Temple–Kato bounds from the top down for a hindered plane rotor

(a) A plane rotor has H = −d²/dθ² + V with V = cos θ + (1/5) cos 2θ + (1/5) cos 3θ, on 2π-periodic functions and in units of its rotational constant. E₀ < E₁ < … are its levels among states even in θ. Starting from a crude lower bound on E₂, enclose E₁ and then E₀.
(b) As in (a), with V = cos θ + (1/5) cos 2θ + (1/2) cos 3θ.

Bounds are rounded outwards (lower ones down, upper ones up), and energy variances are rounded up. Gaps and percentages come from the rounded numbers as printed.

(a) With c = cos θ ∈ [−1, 1], V = 4c³/5 + 2c²/5 + 2c/5 − 1/5.

Without V, level n is n². Since
  V + 1 = 4c³/5 + 2c²/5 + 2c/5 + 4/5 = (c + 1)[(4/5)(c − 1/4)² + 3/4] ≥ 0
min–max gives E₂ ≥ 4 − 1 = 3.

Write η for a state's mean energy and σ² for its variance. For χ = 5/8 + c − c²/2, (H − 1)χ = −2c⁵/5 + 3c⁴/5 + 7c³/10 − 3c²/4 + c/20 + 1/4. Averaging over the normalized measure, ⟨cⁿ⁺²⟩/⟨cⁿ⟩ = (n + 1)/(n + 2) and odd moments vanish, so ⟨c²⟩ = 1/2, ⟨c⁴⟩ = 3/8, ⟨c⁶⟩ = 5/16, ⟨c⁸⟩ = 35/128 and ⟨c¹⁰⟩ = 63/256. Then
  ‖χ‖² = ⟨c⁴/4 − c³ + 3c²/8 + 5c/4 + 25/64⟩ = 3/32 + 3/16 + 25/64 = 43/64
  (χ, (H − 1)χ) = ⟨c⁷/5 − 7c⁶/10 + 29c⁴/20 − 27c³/80 − 87c²/160 + 9c/32 + 5/32⟩ = −7/32 + 87/160 − 87/320 + 5/32 = 67/320
  ‖(H − 1)χ‖² = ⟨4c¹⁰/25 − 12c⁹/25 − c⁸/5 + 36c⁷/25 − 9c⁶/20 − 119c⁵/100 + 373c⁴/400 + 11c³/40 − 149c²/400 + c/40 + 1/16⟩ = 63/1600 − 7/128 − 9/64 + 1119/3200 − 149/800 + 1/16 = 7/100
so η₁ = 1 + (67/320)/(43/64) = 282/215 and σ₁² = (7/100)/(43/64) − (67/215)² = 327/46225. As (H − E₁)(H − 3) ≥ 0, E₁ ≥ 282/215 − (327/46225)/(3 − 282/215) = 791/605 > 1.3074.

Now E₁ ≥ 5/4 serves in Temple's inequality for the lowest level. For ψ = 1 − 5c/6 + c²/6, Hψ = 2c⁵/15 − 3c⁴/5 + 8c³/15 + 7c²/10 − 4c/15 − 8/15. With the same moments,
  ‖ψ‖² = ⟨c⁴/36 − 5c³/18 + 37c²/36 − 5c/3 + 1⟩ = 1/96 + 37/72 + 1 = 439/288
  (ψ, Hψ) = ⟨c⁷/45 − 19c⁶/90 + 13c⁵/18 − 167c⁴/180 − 17c³/180 + 5c²/6 + 8c/45 − 8/15⟩ = −19/288 − 167/480 + 5/12 − 8/15 = −191/360
  ‖Hψ‖² = ⟨4c¹⁰/225 − 4c⁹/25 + 113c⁸/225 − 34c⁷/75 − 47c⁶/75 + 208c⁵/225 + 761c⁴/900 − 212c³/225 − 152c²/225 + 64c/225 + 64/225⟩ = 7/1600 + 791/5760 − 47/240 + 761/2400 − 76/225 + 64/225 = 6037/28800
so η = (−191/360)/(439/288) = −764/2195 and σ² = (6037/28800)/(439/288) − (764/2195)² < 0.0164. Thus E₀ ≥ −764/2195 − 0.0164/(5/4 + 764/2195) > −0.3584.

Since E₀ ≤ −764/2195, also (H + 764/2195)(H − E₁) ≥ 0, and χ gives Kato's E₁ ≤ 282/215 + (327/46225)/(282/215 + 764/2195) < 1.3159.

So −0.3584 ≤ E₀ ≤ −0.3480, a gap of 1.6% of the zero-point energy (0.649). Numerically (uncertified) E₀ ≈ −0.35148. On the same scale the lower bound misses it by 1.1%, and the upper by 0.54%. The interval 1.3074 ≤ E₁ ≤ 1.3159, around the numerical 1.31144, is 0.51% of the numerical spacing.

(b) With c = cos θ ∈ [−1, 1], V = 2c³ + 2c²/5 − c/2 − 1/5.

Without V, level n is n². Since
  V + 13/10 = 2c³ + 2c²/5 − c/2 + 11/10 = (c + 1)[2(c − 2/5)² + 39/50] ≥ 0
min–max gives E₂ ≥ 4 − 13/10 = 27/10.

For χ = 2/3 + c − 2c²/3, (H − 1)χ = −4c⁵/3 + 26c⁴/15 + 31c³/15 − 21c²/10 − 8c/15 + 8/15. Averaging over the normalized measure, ⟨cⁿ⁺²⟩/⟨cⁿ⟩ = (n + 1)/(n + 2) and odd moments vanish, so ⟨c²⟩ = 1/2, ⟨c⁴⟩ = 3/8, ⟨c⁶⟩ = 5/16, ⟨c⁸⟩ = 35/128 and ⟨c¹⁰⟩ = 63/256. Then
  ‖χ‖² = ⟨4c⁴/9 − 4c³/3 + c²/9 + 4c/3 + 4/9⟩ = 1/6 + 1/18 + 4/9 = 2/3
  (χ, (H − 1)χ) = ⟨8c⁷/9 − 112c⁶/45 − 8c⁵/15 + 208c⁴/45 − 11c³/30 − 103c²/45 + 8c/45 + 16/45⟩ = −7/9 + 26/15 − 103/90 + 16/45 = 1/6
  ‖(H − 1)χ‖² = ⟨16c¹⁰/9 − 208c⁹/45 − 188c⁸/75 + 2872c⁷/225 − 119c⁶/75 − 2689c⁵/225 + 3649c⁴/900 + 40c³/9 − 88c²/45 − 128c/225 + 64/225⟩ = 7/16 − 329/480 − 119/240 + 3649/2400 − 44/45 + 64/225 = 1/12
so η₁ = 1 + (1/6)/(2/3) = 5/4 and σ₁² = (1/12)/(2/3) − (1/4)² = 1/16. As (H − E₁)(H − 27/10) ≥ 0, E₁ ≥ 5/4 − (1/16)/(27/10 − 5/4) = 35/29 > 1.206.

Now E₁ ≥ 6/5 serves in Temple's inequality for the lowest level. For ψ = 1 − c/2, Hψ = −c⁴ + 9c³/5 + 13c²/20 − 9c/10 − 1/5. With the same moments,
  ‖ψ‖² = ⟨c²/4 − c + 1⟩ = 1/8 + 1 = 9/8
  (ψ, Hψ) = ⟨c⁵/2 − 19c⁴/10 + 59c³/40 + 11c²/10 − 4c/5 − 1/5⟩ = −57/80 + 11/20 − 1/5 = −29/80
  ‖Hψ‖² = ⟨c⁸ − 18c⁷/5 + 97c⁶/50 + 207c⁵/50 − 967c⁴/400 − 189c³/100 + 11c²/20 + 9c/25 + 1/25⟩ = 35/128 + 97/160 − 2901/3200 + 11/40 + 1/25 = 461/1600
so η = (−29/80)/(9/8) = −29/90 and σ² = (461/1600)/(9/8) − (29/90)² < 0.153. Thus E₀ ≥ −29/90 − 0.153/(6/5 + 29/90) > −0.423.

Since E₀ ≤ −29/90, also (H + 29/90)(H − E₁) ≥ 0, and χ gives Kato's E₁ ≤ 5/4 + (1/16)/(5/4 + 29/90) = 365/283 < 1.290.

So −0.423 ≤ E₀ ≤ −0.322, a gap of 11% of the zero-point energy (0.934). Numerically (uncertified) E₀ ≈ −0.3661. On the same scale the lower bound misses it by 6.1%, and the upper by 4.7%. The interval 1.206 ≤ E₁ ≤ 1.290, around the numerical 1.2465, is 5.2% of the numerical spacing.